Ground state of a quantum tree with six Dirichlet ends

The wires are DG, FH, DO, GO of length 2; AB, AC, CD, CE, IJ, IL, AO, EO, FO of length 3; EF, GI, IK, CO of length 6. On each, the Hamiltonian is −d²/dx². At an end marked O, ψ = 0. At the vertices A to L, ψ is continuous and its outgoing slopes add up to zero. Bound the lowest level λ₁.

Bounds are rounded outwards (lower ones down, upper ones up), and the tabulated energies are rounded up. Gaps come from the printed bounds.

The total length is 59, and cutting AB, FH, GI, IJ, IK or IL would isolate a part from O, so rearrangement onto an interval with one free end gives λ₁ ≥ π²/13924 ≥ 0.000708.

The torsion function w solves −w″ = 1. Its vertex values, named after the vertices, obey Σ(own − neighbour's)/ℓ = Σℓ/2, summed over a vertex's wires, of lengths ℓ:

6A − 2B − 2C = 27
−2A + 2B = 9
−2A + 7C − 2D − 2E = 45
−2C + 8D − 3G = 21
−2C + 5E − F = 36
−E + 6F − 3H = 33
−3D + 7G − I = 30
−F + H = 2
−G + 6I − 2J − K − 2L = 54
−2I + 2J = 9
−I + K = 18
−2I + 2L = 9

So (A, B, C, D, E, F, G, H, I, J, K, L) = (4332, 5259, 4956, 4092, 4287, 4107, 6166, 4519, 24706, 25633, 28414, 25633)/206.

wire | ℓ | w, with x from the first end | maximum | ∫w | ∫w²
AB | 3 | 2166/103 + 3x − x²/2 | 25.53 at B | 72.09 | 1738
AC | 3 | 2166/103 + 517x/206 − x²/2 | 24.18 at x = 517/206 | 69.88 | 1630
CD | 3 | 2478/103 + 21x/206 − x²/2 | 24.06 at x = 21/206 | 68.13 | 1552
CE | 3 | 2478/103 + 43x/103 − x²/2 | 24.15 at x = 43/103 | 69.55 | 1616
DG | 2 | 2046/103 + 1243x/206 − x²/2 | 29.93 at G | 50.46 | 1290
EF | 6 | 4287/206 + 294x/103 − x²/2 | 24.88 at x = 294/103 | 140.24 | 3289
FH | 2 | 4107/206 + 2x − x²/2 | 21.94 at H | 42.54 | 906
GI | 6 | 3083/103 + 18x − x²/2 | 119.9 at I | 467.59 | 40501
IJ | 3 | 12353/103 + 3x − x²/2 | 124.4 at J | 368.80 | 45342
IK | 6 | 12353/103 + 6x − x²/2 | 137.932 at K | 791.59 | 104609
IL | 3 | 12353/103 + 3x − x²/2 | 124.4 at L | 368.80 | 45342
AO | 3 | 2166/103 − 1135x/206 − x²/2 | 21.03 at A | 33.79 | 492
CO | 6 | 2478/103 − 104x/103 − x²/2 | 24.06 at C | 90.17 | 1655
DO | 2 | 2046/103 − 920x/103 − x²/2 | 19.86 at D | 20.53 | 277
EO | 3 | 4287/206 − 560x/103 − x²/2 | 20.81 at E | 33.47 | 482
FO | 3 | 4107/206 − 530x/103 − x²/2 | 19.94 at F | 32.16 | 444
GO | 2 | 3083/103 − 2877x/206 − x²/2 | 29.93 at G | 30.60 | 618

For a positive function, the least value of −w″/w is a lower bound (Barta), so λ₁ ≥ 1/max w ≥ 0.007249. As a trial state, w gives λ₁ ≤ ∫w/∫w² ≈ 2750/251783, at most 0.01093.

Grounding one more vertex (ψ = 0 there) gives a lowest level of at most λ₂. The new torsion function peaks at 136.8 for A, 137.4 for B, 1745/13 for C, 128 for D, 4786/35 for E, 137.7 for F, 108 for G, 137.8 for H, 23.91 for I, 49.88 for J, 48.90 for K and 49.88 for L. With I grounded it has A = 2631/136, B = 3243/136, C = 1407/68, D = 381/34, E = 1317/68, F = 1323/68, G = 309/34, H = 1459/68, J = 9/2, K = 18, L = 9/2 and peaks on EF, so Barta gives λ₂ ≥ 0.0418.

The energy of w is 2750/251783 ≈ 0.01092, and its variance is 59/251783 − 0.01092² ≈ 0.000115. Temple's bound is 0.01092 − 0.000115/(0.0418 − 0.01092), so λ₁ ≥ 0.00719, no better than Barta's 0.007249. Each further step solves −v″ = w and replaces w by v. The table gives its energy and variance, and Temple's bound both with λ₂ ≥ 0.0418 and with λ₂ ≥ 0.0529, which an exact count of levels proves.

step | upper | variance | lower, with 0.0418 | with 0.0529 | smaller gap/upper | time so far
1 | 0.010924 | 0.000115 | 0.00719 | 0.00818 | 25% | <1 ms
2 | 0.008958 | 2.55×10⁻⁶ | 0.008880 | 0.008899 | 0.66% | 3 ms
3 | 0.00890232 | 7.1×10⁻⁸ | 0.0089001 | 0.0089007 | 0.018% | 5 ms
4 | 0.008900753 | 2.0×10⁻⁹ | 0.008900692 | 0.008900707 | 0.00052% | 8 ms